Chiral XY chain in the potential 0.1(1 − cos 2x) + 0.2(1 − cos 3x)

An infinite classical chain has planar spins at angles xᵢ, and H = Σ [W(xᵢ₊₁ − xᵢ) + V(xᵢ)], with W(d) = 1 − cos(d − a) and V(x) = 0.1(1 − cos 2x) + 0.2(1 − cos 3x). Bound the least energy per site, E₀, over all configurations and mean twists, for a = 40°, 70°, 95°, 120°, 130° and 160°.

Bounds are rounded outwards (lower ones down, upper ones up). Gaps come from the printed bounds.

Give the link from x to y the energy W(y − x) + (V(x) + V(y))/2 + u(y) − u(x). For any bounded u the last two terms telescope, so the cheapest link bounds E₀ from below. The symmetry (x, y) → (−y, −x) allows an odd u, so take u = Σ bₘ sin mx, with m = 1 to n. A linear program chooses the bₘ, and interval arithmetic on a refined grid, with a bound on the curvature between its points, proves each minimum. By periodicity only |y − x − a| ≤ π matters.

For a = 40°, the trial state, from a search of periodic ones, has every x = 0°. It gives E₀ ≤ 0.23396, while states with mean steps of 51.4° and 60° lie 18% and 33% higher (such comparisons use unrounded energies, and omit rivals with periods over 7 sites, which can lie closer or slightly lower). With u = 0 a cheapest link runs from about −13° to 13°, and changes sin x by 0.45, which a chain cannot do on average. Percentages are relative to the upper bound.

n | bₘ | lower bound | gap
0 | – | 0.0843 | 64%
1 | 0.16 | 0.1487 | 36%
2 | 0.029, 0.088 | 0.1629 | 30%
3 | 0.1181, 0.0870, 0.0576 | 0.2218 | 5.2%
5 | not listed | 0.22856 | 2.3%
8 | not listed | 0.23394 | 0.0085%

For a = 70°, the trial state takes x = 21.3°, 108°, 167.4°, 243.1°, 334° and repeats 360° further on, a mean step of 72°. It gives E₀ ≤ 0.25821, while states with mean steps of 60° and 90° lie 4.2% and 16% higher. With u = 0 a cheapest link runs from about 140° to 220°, and changes sin x by −1.3.

n | bₘ | lower bound | gap
0 | – | 0.1977 | 23%
1 | −0.01 | 0.2092 | 19%
2 | −0.0001, 0.0062 | 0.2100 | 19%
3 | 0.029, 0.022, −0.027 | 0.24858 | 3.7%
5 | not listed | 0.25009 | 3.1%
8 | not listed | 0.25683 | 0.53%

For a = 95°, the trial state takes x = 0°, 122.3°, 237.7° and repeats 360° further on, a mean step of 120°. It gives E₀ ≤ 0.19139, while states with mean steps of 102.9° and 90° lie 14% and 27% higher. With u = 0 a cheapest link runs from about 9° to 114°, and changes sin x by 0.76.

n | bₘ | lower bound | gap
0 | – | 0.1168 | 39%
1 | 0.0135 | 0.1269 | 34%
2 | 0.0031, −0.0078 | 0.1272 | 34%
3 | 0.02587, −0.00238, −0.12671 | 0.18939 | 1.0%
5 | not listed | 0.19136 | 0.016%

For a = 120°, the trial state takes x = 0°, 122.2°, 237.8° and repeats 360° further on, a mean step of 120°. It gives E₀ ≤ 0.09783, while states with mean steps of 102.9° and 144° lie 150% and 203% higher. With u = 0 a cheapest link runs from about 2° to 124°, and changes sin x by 0.79.

n | bₘ | lower bound | gap
0 | – | 0.0721 | 26%
1 | 0.0302 | 0.09576 | 2.1%
2 | 0.0046, −0.0232 | 0.09781 | 0.020%

For a = 130°, the trial state takes x = 0°, 122.2°, 237.8° and repeats 360° further on, a mean step of 120°. It gives E₀ ≤ 0.11300, while states with mean steps of 144° and 102.9° lie 116% and 166% higher. With u = 0 a cheapest link runs from about −128° to 1°, and changes sin x by 0.81.

n | bₘ | lower bound | gap
0 | – | 0.0710 | 37%
1 | 0.036 | 0.0989 | 12%
2 | 0.0075, −0.0281 | 0.1021 | 9.6%
3 | 0.0043, −0.0234, 0.0585 | 0.11298 | 0.018%

For a = 160°, the trial state takes x = 5.9°, 177°, 352.4°, 511.3°, 695.5°, 837.2°, 962.7°, 1104°, 1287.7° and repeats 1440° further on, a mean step of 160°. It gives E₀ ≤ 0.23686, while states with mean steps of 154.3° and 180° lie 0.049% and 6.2% higher. With u = 0 a cheapest link runs from about −141° to 9°, and changes sin x by 0.79.

n | bₘ | lower bound | gap
0 | – | 0.122 | 48%
1 | 0.05 | 0.1591 | 33%
2 | 0.01, −0.06 | 0.1672 | 29%
3 | −0.017, −0.089, 0.044 | 0.2177 | 8.1%
5 | not listed | 0.22983 | 3.0%
8 | not listed | 0.23483 | 0.86%

The lower bounds took 7 s.